The 5pσ level of PN²¹⁺ at R = 0.4 bohr

An electron in ℝ³ has H = −½Δ − 15/r_A − 7/r_B in atomic units, with A and B fixed 0.4 apart. In ξ = (r_A+r_B)/0.4 and η = (r_B−r_A)/0.4, 5pσ has axial angular momentum m = 0, 3 nodes in ξ and one node in η. We enclose the 5pσ eigenvalue E.

Bounds are rounded outwards (lower ones down, upper ones up). Gaps and percentages come from the printed numbers, unless stated otherwise.

At R = 0 the level is the 5p state of charge 22, at −242/25. 4sσ and 5pσ never cross, so at large R they end at −225/32 (n = 4 on A) and −9/2 (n = 5 on A), 5pσ with parabolic numbers n₁ = 3, n₂ = 1.

With E = −(25/2)p², 2r_Ar_B(H−E) splits into
X = −∂(ξ²−1)∂ + p²(ξ²−1) − 8.8ξ on ξ > 1 and Y = −∂(1−η²)∂ + p²(1−η²) − 3.2η on |η| < 1.
Let α be X's fourth eigenvalue, and β Y's second. Both grow with p, and they cancel at the p of 5pσ. So any p and λ with α ≥ λ ≥ −β prove E ≥ −(25/2)p², and the reverse inequalities prove the reverse.

For a lower bound take p = 0.95 and λ = −2, and put ν = 8.8/2p = 88/19 and x = 1.9(ξ−1). Expand in Laguerre functions, f = e^(−x/2) Σ cₖLₖ(x). X is the diagonal 3.8(k+1/2) − ν(ν−1) − 8.8, plus D†D with D = x d/dx + x/2 − 69/19. D†D is a sum of squares that link neighbouring k. Dropping the squares that reach k ≥ 6 can only lower X + 2. It leaves a diagonal tail ≥ 1.08 and this form, exact in the proof and rounded here:
−21.72c₀² − 17.92c₁² − 14.12c₂² − 10.32c₃² − 6.520c₄² − 2.720c₅² + (3.632c₀ + c₁)² + (2.632c₁ + 2c₂)² + (1.632c₂ + 3c₃)² + (0.6316c₃ + 4c₄)² + (−0.3684c₄ + 5c₅)².
Gaussian elimination, here and below on the exact form, gives the pivots −8.53 (c₀), −8.45 (c₁), −4.18 (c₂), 4.81 (c₃), 8.29 (c₄), 21.9 (c₅). Each negative one counts an eigenvalue under λ, and with 3 negative pivots, α ≥ −2.

On series Σ (2l+1)uₗPₗ(η) of Legendre polynomials, Y − 2 has the form Σ [(2l+1)(l²+l−5.2)uₗ² + 3.2(l+1)(uₗ−uₗ₊₁)² + 0.9025(l+1)(l+2)(uₗ−uₗ₊₂)²/(2l+3)]. Dropping the squares that reach l ≥ 3 leaves a tail ≥ 6.8 and this symmetric 3×3 band matrix:
l | diagonal | to l+1 | to l+2 | pivot
0 | −1.398 | −3.2 | −0.6017 | −1.40
1 | 0 | −6.4 | – | 7.32
2 | 11.00 | – | – | 7.82
With one negative pivot, β ≥ 2 and E ≥ −(25/2)(0.95)² ≥ −11.3.

For an upper bound keep every square, but set the coefficients with k ≥ 6 or l ≥ 3 to zero, which can only raise α and β. At p = 0.865, λ = −3.1 and ν = 880/173, X + 3.1 gives
−24.76c₀² − 21.30c₁² − 17.84c₂² − 14.38c₃² − 10.92c₄² − 7.458c₅² + (4.087c₀ + c₁)² + (3.087c₁ + 2c₂)² + (2.087c₂ + 3c₃)² + (1.087c₃ + 4c₄)² + (0.08671c₄ + 5c₅)² + (−0.9133c₅)²,
with pivots −8.06 (c₀), −8.70 (c₁), −5.10 (c₂), 3.48 (c₃), −0.332 (c₄), 18.9 (c₅), so α < −3.1. Y − 3.1 gives Σ [(2l+1)(l²+l−6.3)uₗ² + 3.2(l+1)(uₗ−uₗ₊₁)² + 0.748225(l+1)(l+2)(uₗ−uₗ₊₂)²/(2l+3)]:
l | diagonal | to l+1 | to l+2 | pivot
0 | −2.601 | −3.2 | −0.4988 | −2.60
1 | −2.402 | −6.4 | – | 1.53
2 | 16.28 | – | – | −5.44
With 2 negative pivots, β < 3.1 and E < −9.3.

Keeping N Laguerre and L Legendre terms, and tuning p, gives these bounds on E. The spreads are the distances between the two bounds on α, and on β, at the true p.
N | L | α spread | β spread | lower | upper | gap/(−E) | time
0 | 0 | – | – | −21.0 | none | – | 4 ms
5 | 3 | 5 | 0.5 | −12.2 | −9.4 | 30% | 5 ms
6 | 3 | 4 | 0.5 | −10.8 | −9.4 | 15% | 6 ms
8 | 5 | 7×10⁻⁷ | 0.002 | −9.4744 | −9.4732 | 0.013% | 6 ms
8 | 7 | 7×10⁻⁷ | 4×10⁻⁷ | −9.47329588 | −9.47329528 | 6.3×10⁻⁶% | 7 ms
The first row, with no squares, solves 14p + 4.4/p − 19.36/p² = 10. With long cuts but one whole group of squares omitted, the bound is −16.8 without D†D (77% too low), −12.0 without 3.2(1−η) (27% too low) and −9.75 without p²(1−η²) (2.9% too low).

Uncertified, the eigenfunctions of X and Y for 5pσ have ⟨ξ⟩ = 3.432, ⟨ξ²⟩ = 21.57, ⟨η⟩ = −0.195 and ⟨η²⟩ = 0.409. So ⟨1/r_A⟩ = 5(3.432 − 0.195)/(21.57 − 0.409) = 0.765, ⟨1/r_B⟩ = 5(3.432 + 0.195)/(21.57 − 0.409) = 0.857. Their unrounded values give ⟨−½Δ⟩ = 8.00 and, by the virial theorem, dE/dR = 3.7.

Stretching PN²¹⁺ in 5pσ, cuts that reach a gap of 0.01% before rounding give:
R | p | N | L | E
0.2 | 0.45 | 12 | 5 | [−10.157, −10.156]
0.4 | 0.87 | 8 | 6 | [−9.4734, −9.4732]
0.6 | 1.3 | 6 | 6 | [−8.8055, −8.8050]
1 | 2.0 | 6 | 7 | [−7.8853, −7.8847]
1.5 | 2.8 | 6 | 8 | [−7.1958, −7.1951]
3 | 5.3 | 6 | 11 | [−6.2019, −6.2016]
At R = 0.2 the level is below both its limits, so neither −242/25 nor −9/2 bounds it from below.